Bottom of the lowest band, from local energies, in a rectangular lattice with plane group p2gg

A particle in the infinite continuum has H = −∇² + V, where

V = −10 C₁ − 6 C₂
C₁ = cos x cos y
C₂ = sin x sin 2y

The coordinates are the phases bᵢ·r of the cell's reciprocal basis, so ∇² = ∂x² + 2∂y², with energies in units of ħ²b₁²/2m. Reciprocal vectors G = (h, j) have integer entries, and |G|² = h² + 2j². Bound the least energy E₀, which is measured from V's mean.

Bounds are rounded outwards (lower ones down, upper ones up). Percentages come from the printed numbers.

Term by term V ≥ −(10×1 + 6×1) = −16, and subdividing the cell proves V ≥ v = −10.2. To improve on E₀ ≥ −10.2, write H = (∇ + ∇S)†·(∇ + ∇S) + ε, with S real and periodic. Here ε = V + ∇²S − |∇S|² is the local energy of exp(−S). The first term is nonnegative and annihilates exp(−S), so min ε ≤ E₀ ≤ max ε (Barta).

Build S from C₁ and C₂. Each symmetrized wave C below has −∇²C = tC, so its coefficient in ∇Cᵢ·∇Cⱼ is that in CᵢCⱼ times (tᵢ + tⱼ − t)/2.

wave | t | size at most
C₁ | 3 | 1
C₂ | 9 | 1
C₃ = cos 2x | 4 | 1
C₄ = sin 2x sin y | 6 | 1
C₅ = cos 2y | 8 | 1
C₆ = cos 2x cos 2y | 12 | 1
C₇ = sin 2x sin 3y | 22 | 1
C₈ = cos 4y | 32 | 1
C₉ = cos 2x cos 4y | 36 | 1

C₁² = 1/4 + (1/4) C₃ + (1/4) C₅ + (1/4) C₆, so |∇C₁|² = 3/4 + (1/4) C₃ − (1/4) C₅ − (3/4) C₆
C₁C₂ = (1/4) C₄ + (1/4) C₇, so ∇C₁·∇C₂ = (3/4) C₄ − (5/4) C₇
C₂² = 1/4 − (1/4) C₃ − (1/4) C₈ + (1/4) C₉, so |∇C₂|² = 9/4 − (7/4) C₃ + (7/4) C₈ − (9/4) C₉

For S = s₁C₁ + s₂C₂, ε has mean −0.75 s₁² − 2.25 s₂², and its terms include C₁ times −10 − 3 s₁ and C₂ times −6 − 9 s₂.

The coefficients −10/3 and −2/3 would make ∇²S cancel V. Tuned for a term-by-term estimate, S = −0.37 C₁ − 0.47 C₂ gives
ε = −0.5997 − 8.89 C₁ − 1.77 C₂ + 0.35235 C₃ − 0.26085 C₄ + 0.034225 C₅ + 0.102675 C₆ + 0.43475 C₇ − 0.386575 C₈ + 0.497025 C₉.
The waves add up to at most 12.729 in size, so E₀ ≥ −13.33, which is no better than v.

Tuned for the true minimum, S = −1.2 C₁ − 0.42 C₂ gives
ε = −1.4769 − 6.4 C₁ − 2.22 C₂ − 0.0513 C₃ − 0.756 C₄ + 0.36 C₅ + 1.08 C₆ + 1.26 C₇ − 0.3087 C₈ + 0.3969 C₉.
At (0, 0), ε ≈ −6.40, and subdivision proves −6.44 ≤ ε ≤ 6.5 everywhere.

Since min ε is concave in S, it can be maximized numerically, and then proved by subdivision. The listed waves join S in order of their terms' sizes in the last ε above. The shortfall is measured from the upper end of −5.3667 ≤ E₀ ≤ −5.3666, which Ritz's method and a Schur complement give in 441 fully symmetric functions (the ground state is positive, so it has that symmetry).

waves in S | rounded coefficients of C₁, C₂ | E₀ ≥ | relative shortfall | time
C₁ and C₂ | −1.3, −0.43 | −6.343 | 18% | 26 ms
+ C₆, C₇ | −1.5, −0.54 | −6.095 | 14% | 77 ms
+ C₄, C₅, C₉ | −1.8, −0.33 | −5.731 | 6.8% | 0.1 s
+ C₃, C₈ | −1.8, −0.40 | −5.631 | 4.9% | 0.1 s
+ 9 more from the previous row's ε | −2.2, −0.43 | −5.432 | 1.2% | 0.4 s
+ 18 more from the previous row's ε | −2.3, −0.47 | −5.390 | 0.44% | 3.4 s

Add one wave to C₁ and C₂ and optimize again, for six of the seven others. C₄ with a rounded coefficient of −0.20 gives E₀ ≥ −6.290 (removing 5.4% of the shortfall), C₅ with 0.062 gives −6.160 (19%) and C₇ with 0.011 gives −6.300 (4.4%). C₆, C₈ and C₉ each remove little or nothing.

Second-order perturbation theory gives −10²×(1/4)/3 − 6²×(1/4)/9 ≈ −9.333, which is provably too low, by about 74% of |E₀|.